Moment hierarchy for the mixed-field Ising antiferromagnet on a 2/5-depleted body-centred cubic lattice, J = (1, 1), g = 5, h = 1.5

Spins 1/2 with Pauli matrices X, Y, Z sit on an infinite body-centred cubic lattice with 2/5 of its sites removed. Its 3D cell has three sites (A, B1, B2), and B1(1,0,0) is B1 shifted by (1,0,0) cells. Each cell's seven bonds form two symmetry classes:
class 1, J₁ = 1: A–B1, A–B1(1,0,0), A–B1(0,−1,0), A–B2, A–B2(1,0,0), A–B2(1,1,0) (making sheets)
class 2, J₂ = 1: B1–B2(0,0,−1) (making dimers)
H = Σ J ZᵢZⱼ − h Σ Xᵢ − g Σ Zᵢ counts each bond once, with g = 5 and h = 1.5. Bound the ground-state energy per site, e.

Bounds and proved ranges are rounded outwards (lower ends down, upper ends up). Gaps and percentages come from the printed numbers.

Let z₁, z₂ be the means of ⟨ZZ⟩ over each class, x(A), x(B) those of ⟨X⟩ over each letter's sites and m(A), m(B) those of ⟨Z⟩ over each letter's sites. Then e = 2z₁ + (1/3)z₂ − 0.5 x(A) − x(B) − (5/3)m(A) − (10/3)m(B). Squares give a first bound. Products are symmetrized, so that anticommuting strings cancel, and a string outside H is bounded by ±1.
Call A site 0 and B1, B2, B1(1,0,0), B1(0,−1,0), B2(1,0,0), B2(1,1,0) sites 1 to 6, with T₁ = Z₀Z₁+Z₀Z₂+Z₀Z₃+Z₀Z₄+Z₀Z₅+Z₀Z₆, T₂ = X₀ and T₃ = Z₀. For V = −1.05 − 0.19 T₁ + 0.63 T₂ + T₃,
  0 ≤ V² = 1.1025 + 0.399 T₁ − 1.323 T₂ − 2.1 T₃ + 0.0361 T₁² − 0.2394 T₁T₂ − 0.38 T₁T₃ + 0.3969 T₂² + 1.26 T₂T₃ + T₃².
On average T₁ = 6z₁, T₂ = x(A), T₃ = m(A), T₁² ≤ 36, T₁T₂ = 0, T₁T₃ = 6m(B), T₂² = 1, T₂T₃ = 0 and T₃² = 1, so 2.394 z₁ − 1.323 x(A) − 2.1 m(A) − 2.28 m(B) ≥ −3.799.
Call B1 site 0 and A, A(−1,0,0), A(0,1,0), B2(0,0,−1) sites 1 to 4, with T₁ = Z₀Z₁+Z₀Z₂+Z₀Z₃, T₂ = Z₀Z₄, T₃ = X₀ and T₄ = Z₀. For V = −1.11 − 0.17 T₁ − 0.19 T₂ + 0.48 T₃ + T₄,
  0 ≤ V² = 1.2321 + 0.3774 T₁ + 0.4218 T₂ − 1.0656 T₃ − 2.22 T₄ + 0.0289 T₁² + 0.0646 T₁T₂ − 0.1632 T₁T₃ − 0.34 T₁T₄ + 0.0361 T₂² − 0.1824 T₂T₃ − 0.38 T₂T₄ + 0.2304 T₃² + 0.96 T₃T₄ + T₄².
On average T₁ = 3z₁, T₂ = z₂, T₃ = x(B), T₄ = m(B), T₁² ≤ 9, T₁T₂ ≤ 3, T₁T₃ = 0, T₁T₄ = 3m(A), T₂² = 1, T₂T₃ = 0, T₂T₄ = m(B), T₃² = 1, T₃T₄ = 0 and T₄² = 1, so 1.1322 z₁ + 0.4218 z₂ − 1.0656 x(B) − 1.02 m(A) − 2.6 m(B) ≥ −2.9525.
Multiplying by 0.3779 and 0.9384 and adding gives e ≥ −4.20627 + R, with the remainder R = 0.03286 z₁ − 0.06249 z₂ − 0.00004 x(A) − 0.00005 x(B) + 0.0841 m(A) − 0.03189 m(B) (rounded away from zero). Since z₁ ≥ −1, z₂ ≤ 1, x(A) ≤ 1, x(B) ≤ 1, m(A) ≥ −1 and m(B) ≤ 1, R ≥ −0.21143. So e ≥ −4.4177.

Any state bounds e from above. These repeat a unit along the given cell vectors, perhaps with commuting or disjoint gates on top, so that interval arithmetic can evaluate them on the infinite lattice.
optimized unit | repeated by | e ≤
three unentangled spins | (1,0,0) (0,1,0) (0,0,1) | −3.7336
three spins with 7 commuting gates exp(−iθSᶻSᶻ), one a bond, in local axes | (1,0,0) (0,1,0) (0,0,1) | −3.7433
one 15-site cluster | (2,1,0) (1,−1,1) (0,1,1) | −3.7403
one 15-site cluster joined by three 4-site and one 3-site gate | (2,1,0) (1,−1,1) (0,1,1) | −3.7434

The matrix ⟨P†Q⟩ over any list of operators is positive semidefinite in every state. A ground state averaged over symmetries keeps its energy, so entries can be equated under translations and 12 point operations, and many vanish or coincide by spin symmetries and time reversal. Optimizing over the remaining entries, or moments, is a semidefinite program, whose dual certificate is verified in interval arithmetic. Lists are centred on A and B1, with 1 included, and reach is the sum of an operator's sites' distances from the centre, in bonds. For example, with A, B1, B2, B1(1,0,0) as sites 0 to 3, the matrix's real part includes
P \ Q | Z₀ | Z₁ | Z₂ | Z₃ | iY₀
Z₀ | 1 | z₁ | z₁ | z₁ | x(A)
Z₁ | z₁ | 1 | ⟨Z₁Z₂⟩ | ⟨Z₁Z₃⟩ | 0
Z₂ | z₁ | ⟨Z₁Z₂⟩ | 1 | ⟨Z₂Z₃⟩ | 0
Z₃ | z₁ | ⟨Z₁Z₃⟩ | ⟨Z₂Z₃⟩ | 1 | 0
iY₀ | x(A) | 0 | 0 | 0 | 1

rung | operators added (how many at each centre) | moments | e ≥ | relative gap to −3.7434 | seconds
1 | X, Y, Z to reach 1 (21+15); H's own bond strings to reach 1 (6+4) | 45 | −3.7541 | 0.29% | <0.1
2 | X, Y, Z to reach 3 (147+141); H's own bond strings to reach 3 (24+22) | 520 | −3.7483 | 0.13% | 0.8
3 | other Pauli strings on bonds to reach 1 (48+32) | 1123 | −3.7448 | 0.037% | 2
4 | H's own bond strings to reach 7 (168+148); other Pauli strings on bonds to reach 3 (192+176) | 4051 | −3.7446 | 0.032% | 30

Starting from rung 3's −3.7448, each group of operators is either dropped or extended by one shell, and the extensions' gains were used to choose rung 4:
operators | e ≥ if dropped | next reach (how many) | moments | e ≥ if extended
X, Y, Z | −3.7487 | 4 (297+288) | 2055 | −3.7448
H's own bond strings | −3.7449 | 5 (66+70) | 1502 | −3.7447
other Pauli strings on bonds | −3.7483 | 3 (192+176) | 2746 | −3.7446
Dropping X, Y, Z costs most, 0.0039 or 279% of that rung's gap.

Rung 4 raises the −4.4177 worked out above to −3.7446, with a separate certificate that isn't printed. So −3.7446 ≤ e ≤ −3.7434. Diagonalizing 12 sites with periods (1,2,1) (1,0,1) (1,0,−1) gives an uncertified −3.7445. Minimizing and maximizing a mean under rung 3 and e ≤ −3.7434 bounds it too.
symmetry-averaged mean | rung 4, uncertified | best trial state | proved range
z₁ | −0.408 | −0.413 | −0.474 to −0.340
z₂ | 0.906 | 0.909 | 0.881 to 0.925
x(A) | 0.902 | 0.901 | not run
x(B) | 0.294 | 0.290 | not run
m(A) | −0.413 | −0.419 | not run
m(B) | 0.952 | 0.954 | 0.939 to 0.962
ZZ on A–A(1,0,0) (2 steps) | 0.183 | not run | 0.123 to 0.248
ZZ on A–B1(0,0,1) (2 steps) | −0.393 | not run | −0.461 to −0.319
ZZ on A–A(0,0,1) (3 steps) | 0.170 | not run | 0.100 to 0.239
ZZ on A–B2(0,1,0) (3 steps) | −0.395 | not run | not run
ZZ on A–B1(0,−1,−1) (4 steps) | −0.393 | not run | not run

At other values of h, rung 3 and a state with commuting gates, its repeating unit and angles chosen afresh for each row, give these bounds, beside some of the rung's uncertified means:
h | e ≥ | e ≤ | relative gap | x(A) | x(B) | ZZ on A–A(1,0,0)
0 | −3.3334 | −3.3333 | 0.0030% | 0.00 | 0.00 | 1.00
0.5 | −3.3854 | −3.3853 | 0.0030% | 0.46 | 0.08 | 0.79
1 | −3.5287 | −3.5283 | 0.011% | 0.75 | 0.17 | 0.44
2 | −4.0220 | −4.0185 | 0.087% | 0.97 | 0.43 | 0.06
2.5 | −4.3481 | −4.3432 | 0.11% | 0.98 | 0.55 | 0.03
3.5 | −5.0949 | −5.0902 | 0.092% | 0.96 | 0.71 | 0.07